Ground state of 21 particles with the Coulomb repulsion 1/r on an open cylinder

21 identical classical particles lie on the cylinder ρ = 1, 0 ≤ z ≤ 4 (ρ is the distance from the z axis). Each of the 210 pairs adds v = 1/r, with r the straight-line distance. Enclose the lowest energy E₀ over all configurations.

Bounds are rounded outwards (lower ones down, upper ones up). Gaps come from the printed bounds.

The tangent in r² at r = 3.24 gives v ≥ 0.46296 − 0.014701r² (rounded outwards). All points lie in a ball of squared radius 5, so Σ_pairs r² ≤ 2205, and E₀ ≥ 64.8. A regular 21-gon at ρ = 1 has the distances 0.298, 0.59, 0.868, 1.127, 1.36, 1.564, 1.732, 1.862, 1.95, 1.994. Unrounded, they give v = 3.35, 1.70, 1.15, 0.888, 0.735, 0.640, 0.577, 0.537, 0.513, 0.501, so E₀ ≤ 223.

The best of 600 numerical descents (point group C1), with its particles grouped by place on the meridian, and with distances and energies from the unrounded positions:
particles | ρ | z | azimuths φ (°) | nearest r | Σv within
7 | 1 | 0 | 0 51 103 155 207 258 309 | 0.86 to 0.87 | 16.134
4 | 1 | 1.36 to 1.55 | 35 119 201 298 | 1.33 to 1.46 | 3.830
3 | 1 | 2.67 to 2.7 | 115 244 352 | 1.31 to 1.36 | 1.741
7 | 1 | 4 | 20 70 122 173 224 276 328 | 0.86 | 16.135
Pairs between rows add 14.415 (1 with 2), 6.992 (1 with 3), 11.576 (1 with 4), 6.896 (2 with 3), 9.775 (2 with 4), 11.553 (3 with 4). The total, verified and rounded up, gives E₀ ≤ 99.047.

Let K(x, x′) = Σ_m K_m(s, s′) cos m(φ − φ′), s being the place on the meridian. If each K_m is a positive semidefinite form in a few functions of s, then Σ_ij K, with i = j included, is a sum of squares. Subtracting it and sharing the one-body terms among the pairs gives E₀ ≥ 210 min [v − 2K(x, x′) + W(x) + W(x′)] with W = −K(x, x)/20. With functions adapted to the trial configuration above, a semidefinite program picks K at sampled positions, and the minimum is then bounded rigorously on small cells that cover all positions. Its dual, the relaxed optimum, is a pair distribution that no configuration need have. The table gives its (uncertified) particle count and mean z in zones cut midway between the rows above. Gaps are relative to 21a|v′(a)| = 24.3, with a = 0.864 the median nearest distance.
functions for m = 0, 1, … | relaxed optimum | lower bound | gap | seconds
5 3 1 | 8.41 at ≈0, 2.14 at 1.56, 2.05 at 2.49, 8.4 at 4 | 90.21 | 36% | 6.3
6 4 4 1 | 7.65 at ≈0, 3.32 at 1.58, 2.36 at 2.56, 7.67 at 4 | 95.43 | 15% | 7.7
8 7 6 5 3 | 7.18 at ≈0, 3.27 at 1.43, 3.33 at 2.55, 7.22 at 4 | 98.214 | 3.4% | 7.6
11 9 9 8 7 6 4 | 6.8 at ≈0, 3.7 at 1.37, 3.7 at 2.63, 6.8 at 4 | 98.925 | 0.50% | 17
13 12 11 11 10 9 7 6 3 | 6.8 at ≈0, 3.7 at 1.37, 3.7 at 2.63, 6.8 at 4 | 98.926 | 0.50% | 20

A harmonic costs nothing on a thin ring where its own sum vanishes. On the trial's first row of 7, the unrounded angles give Σ_ij cos m(φ − φ′) = 0.001, 0.0008, 0.0004, 0.0007, 0.01, 0.04, 48.85, 0.08 for m = 1 to 8. Of the best kernel's gap of 0.121 (with shares from unrounded values), 52% is the trial's Σ_ij K, led by m = 0 (27%), m = 6 (7%), m = 3 (7%) and m = 1 (7%). Passing from sampled positions to whole cells loses 7%, and the rest is pairs above the minimum.

The number n of particles with 0.625 < z < 3.375 is 7 in the trial and 7.4 in the best kernel's relaxed optimum. Once n is fixed, pairs with two, one or no particles there can have separate minima. For n = 7 a new kernel gives 21 × 0.454671 + 98 × 0.471514 + 91 × 0.474739 ≥ 98.957. One more kernel is made for n = 0 to 6 together and one for n = 8 to 21 together (52 s in all), and each n takes the best bound from any kernel, the earlier ones included:
n | E, at least
0 to 4 | 100.054
5 | 99.602
6 | 99.151
7 | 98.957
8 | 98.988
9 | 99.210
10 to 21 | 99.446
Bounds above 99.047 rule out all but n = 7 and 8 for a ground state. In all, 98.957 ≤ E₀ ≤ 99.047, a gap of 0.37% against the tangent's 141%.